Cutting a C₂₀H₁₄ anion with four hexagons into fragments: lower bounds in the Hubbard model

The neutral parent is C₂₀H₁₄, with the SMILES C=CC1=CC=C2C=CC=C3C4=CC(=C)C=CC4=CC1=C23. Its 20 carbons, numbered in that order, have one π orbital each, and the 23 bonds are 1–2–…–14, 15–16–17–18–19–20, 3–19, 6–20, 10–20, 11–17 and 13–15. The Hamiltonian is H = −t Σ hᵢⱼ + U Σ nᵢ↑nᵢ↓, where hᵢⱼ = Σσ (c†ᵢσ cⱼσ + h.c.) hops along a bond. Here t = 1 and U = 3, so energies are in units of t.

We bound E₀, the lowest energy of this finite lattice model with 21 π electrons, using interacting pieces of at most six atoms.

Bounds are rounded outwards (lower ones down, upper ones up), unless marked “about”. Gaps and percentages come from the printed numbers.

From above, the best determinant found gives −11.098 and a matrix-product state of bond dimension 300 gives E₀ ≤ −13.403, with a hopping energy of −24.1. For a lower bound, put xᵢ = nᵢ − 1 and qᵢ = xᵢ²/2. Since Σxᵢ = 1, the on-site terms equal 3Σqᵢ + 1.5, and any multiple μ(Σxᵢ − 1) can be subtracted. If H is cut into pieces, E₀ is at least the sum of their lowest eigenvalues, each taken over all electron numbers N and spins S (Anderson's bound).

Start with the bonds. Each term is shared equally among those of the 23 pieces that contain it. Here μ = 1.8, which leaves a constant of 3.3. Like pieces share a row.

piece | how many | N, S | energy ≥
−h₁₂ + 3q₁ + 1.5q₂ − 1.8x₁ − 0.9x₂ | 1 | 2, 0 | −1.23130
−h₂₃ + 1.5q₂ + q₃ − 0.9x₂ − 0.6x₃ | 11 | 2, 0 | −1.48200
−h₃,₁₉ + q₃ + q₁₉ − 0.6(x₃ + x₁₉) | 6 | 2, 0 | −1.56156
−h₄₅ + 1.5(q₄ + q₅) − 0.9(x₄ + x₅) | 4 | 2, 0 | −1.38601
−h₁₃,₁₄ + q₁₃ + 3q₁₄ − 0.6x₁₃ − 1.8x₁₄ | 1 | 2, 0 | −1.36297

So E₀ ≥ 3.3 − 1.23130 − 11×1.48200 − 6×1.56156 − 4×1.38601 − 1.36297 = −30.50967. The pieces' ground states disagree: ⟨q₂⟩ is 0.144 in {1, 2} but 0.179 in {2, 3} (the trial state has 0.136). Moving a little of a term to the piece where it contributes the higher energy raises the sum.

The next table tunes the shares, then adds a free-electron piece that spans the whole graph (its minimum is −Σ|one-electron levels|), and then lets overlapping pieces trade terms Sᵢ·Sⱼ, xᵢxⱼ and longer hops that cancel in the sum. Each entry has its own tuned μ. A piece that lies inside a larger one is dropped. A linking piece is a bond that those rings miss, with its neighbours if that makes at most six.

pieces | how many | atoms in each | equal | tuned | free piece | trades | gap/hopping energy | seconds
bonds | 23 | 2 | −30.51 | −30.25 | −20.76 | −20.76 | 31% | 3.2
stars (an atom and its neighbours) | 18 | 3–4 | −17.92 | −16.25 | −16.25 | −16.07 | 11% | 5.3
connected triples | 34 | 3 | −20.47 | −19.26 | −17.89 | −17.61 | 17% | 12
hexagons with linking pieces | 6 | 4–6 | −17.02 | −16.56 | −16.05 | −15.79 | 9.9% | 18
connected sets of four | 58 | 4 | −20.35 | −16.00 | −16.00 | −15.49 | 8.7% | 160
bonds with all their neighbours | 21 | 4–6 | −17.80 | −15.54 | −15.54 | −14.81 | 5.8% | 100

For the bonds with all their neighbours, the three steps remove 51%, 0% and 17% of the equal shares' gap. The connected sets of four end above the hexagons with linking pieces, although the latter have up to six atoms. Without the free piece, the tuned bonds do worse than simply dropping U, which gives about −26.93.

Here is a whole certificate on the hexagons with linking pieces, with the shares from the column “free piece” rounded. Here μ = 0.9, which leaves a constant of 2.4. A piece's slack is its mean in the trial state less its bound.

piece | copies | N, S | energy ≥ | slack
−(h₁₂ + h₂₃) − 0.5h₃₄ − 0.4h₃,₁₉ + 3(q₁ + q₂) + 2.3q₃ + 0.5(q₄ + q₁₉) − 0.9(x₁ + x₂) − 0.4x₃ − 0.1(x₄ + x₁₉) | 1 | 5, 1/2 | −2.191 | 0.215
−0.5h₃₄ − 0.3(h₃,₁₉ + h₆,₂₀) − h₄₅ − 0.7h₅₆ − 0.2h₁₉,₂₀ + 0.7q₃ + 2.5q₄ + 3q₅ + 1.5q₆ + 0.9q₁₉ + q₂₀ − 0.5x₃ − 0.8x₄ − 0.9x₅ − 0.4x₆ − 0.3(x₁₉ + x₂₀) | 1 | 7, 1/2 | −2.242 | 0.386
−0.7(h₆₇ + h₉,₁₀) − 0.3(h₆,₂₀ + h₁₀,₂₀) − (h₇₈ + h₈₉) + 1.5q₆ + 3(q₇ + q₈ + q₉) + 1.9q₁₀ + q₂₀ − 0.5(x₆ + x₁₀) − 0.9(x₇ + x₈ + x₉) − 0.3x₂₀ | 1 | 7, 1/2 | −2.816 | 0.332
−0.3(h₁₀,₁₁ + h₁₉,₂₀) − 0.2(h₁₀,₂₀ + h₁₁,₁₇) − 0.7(h₁₇,₁₈ + h₁₈,₁₉) + 1.1q₁₀ + q₁₁ + q₂₀ + 1.3q₁₇ + 3q₁₈ + 1.6q₁₉ − 0.4x₁₀ − 0.3(x₁₁ + x₂₀) − 0.5(x₁₇ + x₁₉) − 0.9x₁₈ | 1 | 7, 1/2 | −1.683 | 0.585
−0.6h₁₁,₁₂ − 0.4(h₁₁,₁₇ + h₁₂,₁₃ + h₁₃,₁₅) − h₁₅,₁₆ − 0.8h₁₆,₁₇ + 2q₁₁ + 2.6q₁₂ + 0.6q₁₃ + 2.7q₁₅ + 3q₁₆ + 1.7q₁₇ − 0.6x₁₁ − 0.8(x₁₂ + x₁₅) − 0.3x₁₃ − 0.9x₁₆ − 0.4x₁₇ | 1 | 7, 1/2 | −2.547 | 0.455
−0.5h₁₂,₁₃ − h₁₃,₁₄ − 0.6h₁₃,₁₅ + 0.4q₁₂ + 2.4q₁₃ + 3q₁₄ + 0.3q₁₅ − 0.1(x₁₂ + x₁₅) − 0.6x₁₃ − 0.9x₁₄ | 1 | 5, 1/2 | −1.606 | 0.191
−0.3(h₃,₁₉ + h₅₆ + h₆₇ + h₉,₁₀ + h₁₇,₁₈ + h₁₈,₁₉) − 0.4(h₆,₂₀ + h₁₁,₁₂ + h₁₁,₁₇) − 0.7h₁₀,₁₁ − 0.5(h₁₀,₂₀ + h₁₉,₂₀) − 0.1h₁₂,₁₃ − 0.2h₁₆,₁₇ | 1 | free | −5.541 | 0.659

So E₀ ≥ 2.4 − 2.191 − 2.242 − 2.816 − 1.683 − 2.547 − 1.606 − 5.541 = −16.226. The slacks add up to 2.823, which is this certificate's gap, and 23% of that lies in the free piece. The best entry in the table of all the cuts gives −14.81 ≤ E₀ ≤ −13.403.